Three-index conditions on a few orbitals: benzonitrile (C₇H₅N), (8e, 8o)

The model geometry is planar C2v, with these bond lengths in Å: C1–N 1.15; C1–C2 1.41; C2–C3, C2–C7 1.40; C3–C4, C6–C7 1.38; C4–C5, C5–C6 1.39; C3–H1, C7–H5 1.08; C4–H2, C6–H4 1.08; C5–H3 1.08. Angles: N–C1–C2 180°, C7–C2–C3 120°, C4–C3–C2 120°, H1–C3–C2 120°, H2–C4–C3 120°. H is the Coulomb Hamiltonian of 8 electrons in the 8 natural orbitals of a ¹A₁ CASSCF/6-31G solution, with 23 inner orbitals (15 a₁, 8 b₂) kept full. This finite model is defined by its integrals in double precision, and its lower bounds say nothing about the continuum.

Orbitals (C2v labels; main atomic weights):
1 (b₁): π(C–C); C3/C7 2p 31%, C4/C6 2p 27%, C2 2p 21%
2 (b₁): π(C1–N); C1 2p 40%, N 2p 39%
3 (a₂): π(C3–C4, C6–C7); C3/C7 2p 51%, C4/C6 2p 49%
4 (b₁): π(C–C); C2 2p 28%, C5 2p 28%, C3/C7 2p 16%
5 (b₁): π*(C–N, C–C); C5 2p 28%, C2 2p 23%, C3/C7 2p 21%
6 (a₂): π*(C3–C4, C6–C7); C4/C6 2p 51%, C3/C7 2p 49%
7 (b₁): π*(C1–N); C1 2p 39%, N 2p 31%
8 (b₁): π*(C–C); C3/C7 2p 30%, C4/C6 2p 26%, C2 2p 21%

The determinant Φ with occupations |22220000⟩ lies at −322.3099 hartree. E is H's lowest singlet eigenvalue, in millihartree (mEh) from there, and −E will be called the correlation energy. On which orbitals must T1 and T2′ be imposed to mend the DQG lower bound?

Energy bounds are rounded outwards (lower ones down, upper ones up). The gaps and percentages that follow come from the printed numbers.

⟨H⟩ is linear in the one- and two-electron density matrices (the moments), so its minimum under conditions that every state obeys is a lower bound, here certified in interval arithmetic. The minimizing moments are called the optimum. With annihilators a, occupations n = a†a and their total N, ⟨B†B⟩ ≥ 0 for any linear combination B of monomials aa (D), a†a† (Q) or a†a (G). For aaa (T1) or a†aa (T2), the three-electron terms cancel in ⟨B†B + BB†⟩ ≥ 0. T2′ is ⟨B†B + CC†⟩ ≥ 0, where C is of type a†aa and B adds single annihilators to it. The moments are spin-invariant, and obey the sum rules ⟨X(N − 8)⟩ = ⟨XS_z⟩ = 0 for X = 1 or a†a.

Full CI (924 ¹A₁ functions) gives a state Ψ with the leading weights |22220000⟩ 0.849, |22111100⟩ 0.028, |22020200⟩ 0.021, |22202000⟩ 0.020, |21211010⟩ 0.010, |12211001⟩ 0.010 and occupations 1.959, 1.938, 1.897, 1.887, 0.118, 0.103, 0.060, 0.037. Ψ proves E ≤ −107.809 and is numerically exact, so a lower bound's gap to that is its own slack. DQG gives E ≥ −123.68 in 0.9 s, a gap of 15.871 mEh, or 15% of the correlation energy.

Restricted to k orbitals, T1 and T2′ are matrices with one row for each operator, or k(2k² − k + 1) spin-adapted rows. The DQG optimum, with (uncertified) occupations 1.949, 1.934, 1.886, 1.874, 0.131, 0.113, 0.065, 0.048, violates them by over 10⁻⁵ on 1 of the 28 pairs, 17 of the 56 triples and 56 of the 70 quadruples of orbitals. An eigenvalue is the least value of a condition's mean square over B with coefficients of norm 1. Each line below adds the conditions on one of the most violated sets to DQG, or on all sets of a size at once, as separate matrices.
orbitals | rows | lowest eigenvalue | E ≥ | DQG gap closed
{1,8} | 14 | −0.0020 | −123.68 | 0%
{3,4,6} | 48 | −0.0065 | −123.60 | 0.5%
{1,4,6} | 48 | −0.0063 | −123.57 | 0.7%
{4,6,8} | 48 | −0.0061 | −123.59 | 0.6%
{3,4,5,6} | 116 | −0.012 | −123.39 | 1.8%
{3,5,7,8} | 116 | −0.011 | −123.12 | 3.5%
{1,2,4,6} | 116 | −0.011 | −123.11 | 3.6%
{4,6,7,8} | 116 | −0.0089 | −123.45 | 1.4%
all pairs | 392 | – | −123.68 | 0%
all triples | 2688 | – | −123.30 | 2.4%
all quadruples | 8120 | – | −121.49 | 14%

Now grow the best of those quadruples, 1 [π(C–C)], 2 [π(C1–N)], 4 [π(C–C)] and 6 [π*(C3–C4, C6–C7)], by adding each time the orbital that exposes the lowest eigenvalue. The DQG optimum violates T2′ on the set. Take B₁ = a†₁↓a₆↑a₄↑ and B₂ = a†₄↓a₆↑a₁↑ (braces are anticommutators).
rounded mean of | Ψ | DQG
{B₁†, B₁} = (1−n₁↓)n₄↑n₆↑ + n₁↓(1−n₄↑)(1−n₆↑) = n₁↓ − n₁↓n₄↑ − n₁↓n₆↑ + n₄↑n₆↑ | 0.036 | 0.040
{B₂†, B₂} = n₁↑(1−n₄↓)n₆↑ + (1−n₁↑)n₄↓(1−n₆↑) | 0.010 | 0.000
{B₁†, B₂} = −[n₆↑ + (1−n₆↑)]a†₄↑a†₄↓a₁↓a₁↑ = −a†₄↑a†₄↓a₁↓a₁↑ | −0.008 | −0.015
In the last column B₂ has a mean square of about zero, which by Cauchy–Schwarz leaves no room for such a cross term. For B = B₁ + 2B₂, ⟨B†B + BB†⟩ = 0.040 + 4×0.000 − 4×0.015 = −0.020, against 0.044 in Ψ. With 116 rows on {1,2,4,6} (0.4 s), E ≥ −123.11: 3.6% of the DQG gap is closed.

Adding orbital 3, 5, 7 or 8 would expose an eigenvalue of −0.0094, −0.0034, −0.0011 or −0.0048, so 3 [π(C3–C4, C6–C7)] is next. The previous optimum violates T1 on the enlarged set. Take B₁ = a₆↑a₄↓a₄↑ and B₂ = a₆↑a₃↓a₃↑.
rounded mean of | Ψ | optimum
{B₁†, B₁} = n₄↑n₄↓n₆↑ + (1−n₄↑)(1−n₄↓)(1−n₆↑) = 1 − n₄↑ − n₄↓ − n₆↑ + n₄↑n₄↓ + n₄↑n₆↑ + n₄↓n₆↑ | 0.0565 | 0.0546
{B₂†, B₂} = n₃↑n₃↓n₆↑ + (1−n₃↑)(1−n₃↓)(1−n₆↑) | 0.0055 | 0.0022
{B₁†, B₂} = [n₆↑ + (1−n₆↑)]a†₄↑a†₄↓a₃↓a₃↑ = a†₄↑a†₄↓a₃↓a₃↑ | 0.0096 | 0.0149
In the last column the cross term's size exceeds the Cauchy–Schwarz limit √(0.0546×0.0022) = 0.0110. For B = B₁ − 3B₂, ⟨B†B + BB†⟩ = 0.0546 + 9×0.0022 − 6×0.0149 = −0.0150, against 0.0484 in Ψ.
The previous optimum violates T2′ on the enlarged set. Take B₁ = a†₃↑a₆↑a₄↑ and B₂ = a†₄↓a₆↑a₃↓.
rounded mean of | Ψ | optimum
{B₁†, B₁} = (1−n₃↑)n₄↑n₆↑ + n₃↑(1−n₄↑)(1−n₆↑) = n₃↑ − n₃↑n₄↑ − n₃↑n₆↑ + n₄↑n₆↑ | 0.0641 | 0.0588
{B₂†, B₂} = n₃↓(1−n₄↓)n₆↑ + (1−n₃↓)n₄↓(1−n₆↑) | 0.0081 | 0.0023
{B₁†, B₂} = [n₆↑ + (1−n₆↑)]a†₄↑a†₄↓a₃↓a₃↑ = a†₄↑a†₄↓a₃↓a₃↑ | 0.0096 | 0.0149
In the last column the cross term's size exceeds the Cauchy–Schwarz limit √(0.0588×0.0023) = 0.0116. For B = B₁ − 3B₂, ⟨B†B + BB†⟩ = 0.0588 + 9×0.0023 − 6×0.0149 = −0.0099, against 0.0794 in Ψ. With 230 rows on {1,2,3,4,6} (0.5 s), E ≥ −122.53: 7.2% of the DQG gap is closed.

Adding orbital 5, 7 or 8 would expose an eigenvalue of −0.010, −0.0047 or −0.0089, so 5 [π*(C–N, C–C)] is next. The previous optimum violates T1 on the enlarged set. Take B₁ = a₃↑a₁↓a₁↑, B₂ = a₆↓a₅↑a₄↑, B₃ = a₆↓a₆↑a₃↑ and B₄ = a₆↑a₅↓a₄↑, with {B₁†, B₂} = {B₁†, B₄} = 0.
rounded mean of | Ψ | optimum
{B₁†, B₁} = n₁↑n₁↓n₃↑ + (1−n₁↑)(1−n₁↓)(1−n₃↑) = 1 − n₁↑ − n₁↓ − n₃↑ + n₁↑n₁↓ + n₁↑n₃↑ + n₁↓n₃↑ | 0.9212 | 0.9250
{B₂†, B₂} = n₄↑n₅↑n₆↓ + (1−n₄↑)(1−n₅↑)(1−n₆↓) | 0.0317 | 0.0292
{B₃†, B₃} = n₃↑n₆↑n₆↓ + (1−n₃↑)(1−n₆↑)(1−n₆↓) | 0.0055 | 0.0079
{B₄†, B₄} = n₄↑n₅↓n₆↑ + (1−n₄↑)(1−n₅↓)(1−n₆↑) | 0.0111 | 0.0059
{B₁†, B₃} = [n₃↑ + (1−n₃↑)]a†₁↑a†₁↓a₆↓a₆↑ = a†₁↑a†₁↓a₆↓a₆↑ | −0.0355 | −0.0545
{B₂†, B₃} = [n₆↓ + (1−n₆↓)]a†₄↑a†₅↑a₆↑a₃↑ = a†₄↑a†₅↑a₆↑a₃↑ | 0.0058 | 0.0104
{B₂†, B₄} = [n₄↑ + (1−n₄↑)]a†₅↑a†₆↓a₆↑a₅↓ = a†₅↑a†₆↓a₆↑a₅↓ | −0.0043 | −0.0009
{B₃†, B₄} = −[n₆↑ + (1−n₆↑)]a†₃↑a†₆↓a₅↓a₄↑ = −a†₃↑a†₆↓a₅↓a₄↑ | −0.0014 | −0.0042
For B = B₁ − 4B₂ + 12B₃ + 7B₄, the last column gives ⟨B†B + BB†⟩ = 0.9250 + 16×0.0292 + 144×0.0079 + 49×0.0059 − 24×0.0545 − 96×0.0104 + 56×0.0009 − 168×0.0042 = −0.1427, against 1.3611 in Ψ.
The previous optimum violates T2′ on the enlarged set. Take B₁ = a†₁↓a₅↑a₃↑, B₂ = a†₃↓a₅↑a₂↑, B₃ = a†₅↓a₅↑a₃↑ and B₄ = a†₃↓a₅↑a₁↑.
rounded mean of | Ψ | optimum
{B₁†, B₁} = (1−n₁↓)n₃↑n₅↑ + n₁↓(1−n₃↑)(1−n₅↑) = n₁↓ − n₁↓n₃↑ − n₁↓n₅↑ + n₃↑n₅↑ | 0.03052 | 0.02733
{B₂†, B₂} = n₂↑(1−n₃↓)n₅↑ + (1−n₂↑)n₃↓(1−n₅↑) | 0.02083 | 0.02155
{B₃†, B₃} = n₃↑n₅↑(1−n₅↓) + (1−n₃↑)(1−n₅↑)n₅↓ | 0.01669 | 0.01497
{B₄†, B₄} = n₁↑(1−n₃↓)n₅↑ + (1−n₁↑)n₃↓(1−n₅↑) | 0.01026 | 0.00866
{B₁†, B₂} = [n₅↑ + (1−n₅↑)]a†₃↑a†₃↓a₂↑a₁↓ = a†₃↑a†₃↓a₂↑a₁↓ | −0.00286 | −0.00419
{B₁†, B₃} = −[n₃↑n₅↑ − (1−n₃↑)(1−n₅↑)]a†₅↓a₁↓ = (1 − n₃↑ − n₅↑)a†₅↓a₁↓ | 0.00124 | 0.00423
{B₁†, B₄} = −[n₅↑ + (1−n₅↑)]a†₃↑a†₃↓a₁↓a₁↑ = −a†₃↑a†₃↓a₁↓a₁↑ | −0.00813 | −0.01251
{B₂†, B₃} = −[n₅↑ + (1−n₅↑)]a†₂↑a†₅↓a₃↓a₃↑ = −a†₂↑a†₅↓a₃↓a₃↑ | 0.00029 | 0.00187
{B₂†, B₄} = [(1−n₃↓)n₅↑ − n₃↓(1−n₅↑)]a†₂↑a₁↑ = −(n₃↓ − n₅↑)a†₂↑a₁↑ | −0.00186 | −0.00356
{B₃†, B₄} = −[n₅↑ + (1−n₅↑)]a†₃↑a†₃↓a₅↓a₁↑ = −a†₃↑a†₃↓a₅↓a₁↑ | 0.00081 | 0.00269
For B = 3B₁ + 2B₂ − 2B₃ + 6B₄, the last column gives ⟨B†B + BB†⟩ = 9×0.02733 + 4×0.02155 + 4×0.01497 + 36×0.00866 − 12×0.00419 − 12×0.00423 − 36×0.01251 − 8×0.00187 − 24×0.00356 − 24×0.00269 = −0.01255, against 0.38584 in Ψ. With 402 rows on {1,2,3,4,5,6} (0.9 s), E ≥ −120.96: 17% of the DQG gap is closed.

Adding orbital 7 or 8 would expose an eigenvalue of −0.013 or −0.014, so 8 [π*(C–C)] is next. The previous optimum violates T1 on the enlarged set. Take B₁ = a₈↓a₈↑a₅↑, B₂ = a₅↑a₁↓a₁↑, B₃ = a₈↑a₄↑a₁↓ and B₄ = a₆↑a₄↑a₃↓, with {B₁†, B₄} = {B₂†, B₄} = 0.
rounded mean of | Ψ | optimum
{B₁†, B₁} = n₅↑n₈↑n₈↓ + (1−n₅↑)(1−n₈↑)(1−n₈↓) = 1 − n₅↑ − n₈↑ − n₈↓ + n₅↑n₈↑ + n₅↑n₈↓ + n₈↑n₈↓ | 0.9155 | 0.9170
{B₂†, B₂} = n₁↑n₁↓n₅↑ + (1−n₁↑)(1−n₁↓)(1−n₅↑) | 0.0523 | 0.0548
{B₃†, B₃} = n₁↓n₄↑n₈↑ + (1−n₁↓)(1−n₄↑)(1−n₈↑) | 0.0097 | 0.0076
{B₄†, B₄} = n₃↓n₄↑n₆↑ + (1−n₃↓)(1−n₄↑)(1−n₆↑) | 0.0066 | 0.0067
{B₁†, B₂} = [n₅↑ + (1−n₅↑)]a†₈↑a†₈↓a₁↓a₁↑ = a†₈↑a†₈↓a₁↓a₁↑ | −0.0367 | −0.0242
{B₁†, B₃} = −[n₈↑ + (1−n₈↑)]a†₅↑a†₈↓a₄↑a₁↓ = −a†₅↑a†₈↓a₄↑a₁↓ | 0.0398 | 0.0507
{B₂†, B₃} = −[n₁↓ + (1−n₁↓)]a†₁↑a†₅↑a₈↑a₄↑ = −a†₁↑a†₅↑a₈↑a₄↑ | −0.0105 | −0.0125
{B₃†, B₄} = [n₄↑ + (1−n₄↑)]a†₁↓a†₈↑a₆↑a₃↓ = a†₁↓a†₈↑a₆↑a₃↓ | −0.0032 | −0.0056
For B = B₁ − 3B₂ − 13B₃ − 9B₄, the last column gives ⟨B†B + BB†⟩ = 0.9170 + 9×0.0548 + 169×0.0076 + 81×0.0067 + 6×0.0242 − 26×0.0507 − 78×0.0125 − 234×0.0056 = −0.2211, against 1.1777 in Ψ.
The previous optimum violates T2′ on the enlarged set. Take B₁ = a†₆↓a₅↑a₁↑, B₂ = a†₈↓a₆↑a₄↑ and B₃ = a†₆↓a₈↑a₄↑, with {B₁†, B₂} = 0.
rounded mean of | Ψ | optimum
{B₁†, B₁} = n₁↑n₅↑(1−n₆↓) + (1−n₁↑)(1−n₅↑)n₆↓ = n₆↓ + n₁↑n₅↑ − n₁↑n₆↓ − n₅↑n₆↓ | 0.0440 | 0.0476
{B₂†, B₂} = n₄↑n₆↑(1−n₈↓) + (1−n₄↑)(1−n₆↑)n₈↓ | 0.0307 | 0.0269
{B₃†, B₃} = n₄↑(1−n₆↓)n₈↑ + (1−n₄↑)n₆↓(1−n₈↑) | 0.0094 | 0.0069
{B₁†, B₃} = [(1−n₆↓) + n₆↓]a†₁↑a†₅↑a₈↑a₄↑ = a†₁↑a†₅↑a₈↑a₄↑ | 0.0105 | 0.0125
{B₂†, B₃} = −[n₄↑ + (1−n₄↑)]a†₆↑a†₆↓a₈↓a₈↑ = −a†₆↑a†₆↓a₈↓a₈↑ | −0.0066 | −0.0118
For B = B₁ − B₂ − 3B₃, the last column gives ⟨B†B + BB†⟩ = 0.0476 + 0.0269 + 9×0.0069 − 6×0.0125 − 6×0.0118 = −0.0092, against 0.0567 in Ψ. With 644 rows on {1,2,3,4,5,6,8} (1.9 s), E ≥ −116.18: 47% of the DQG gap is closed.

Orbital 7 [π*(C1–N)] comes last. With 968 rows on {1,2,3,4,5,6,7,8} (5.0 s), E ≥ −108.487: 96% of the DQG gap is closed, and 0.678 mEh (0.63% of the correlation energy) is left.

Leaving one orbital out loses part of the full gain, from DQG to T1 and T2′ on all orbitals:
orbital | occupation in Ψ | E ≥ | share of the full gain lost
1 [π(C–C)] | 1.959 | −118.07 | 63%
2 [π(C1–N)] | 1.938 | −115.97 | 49%
3 [π(C3–C4, C6–C7)] | 1.897 | −115.78 | 48%
4 [π(C–C)] | 1.887 | −117.46 | 59%
5 [π*(C–N, C–C)] | 0.118 | −117.38 | 59%
6 [π*(C3–C4, C6–C7)] | 0.103 | −115.65 | 47%
7 [π*(C1–N)] | 0.060 | −116.18 | 51%
8 [π*(C–C)] | 0.037 | −118.28 | 64%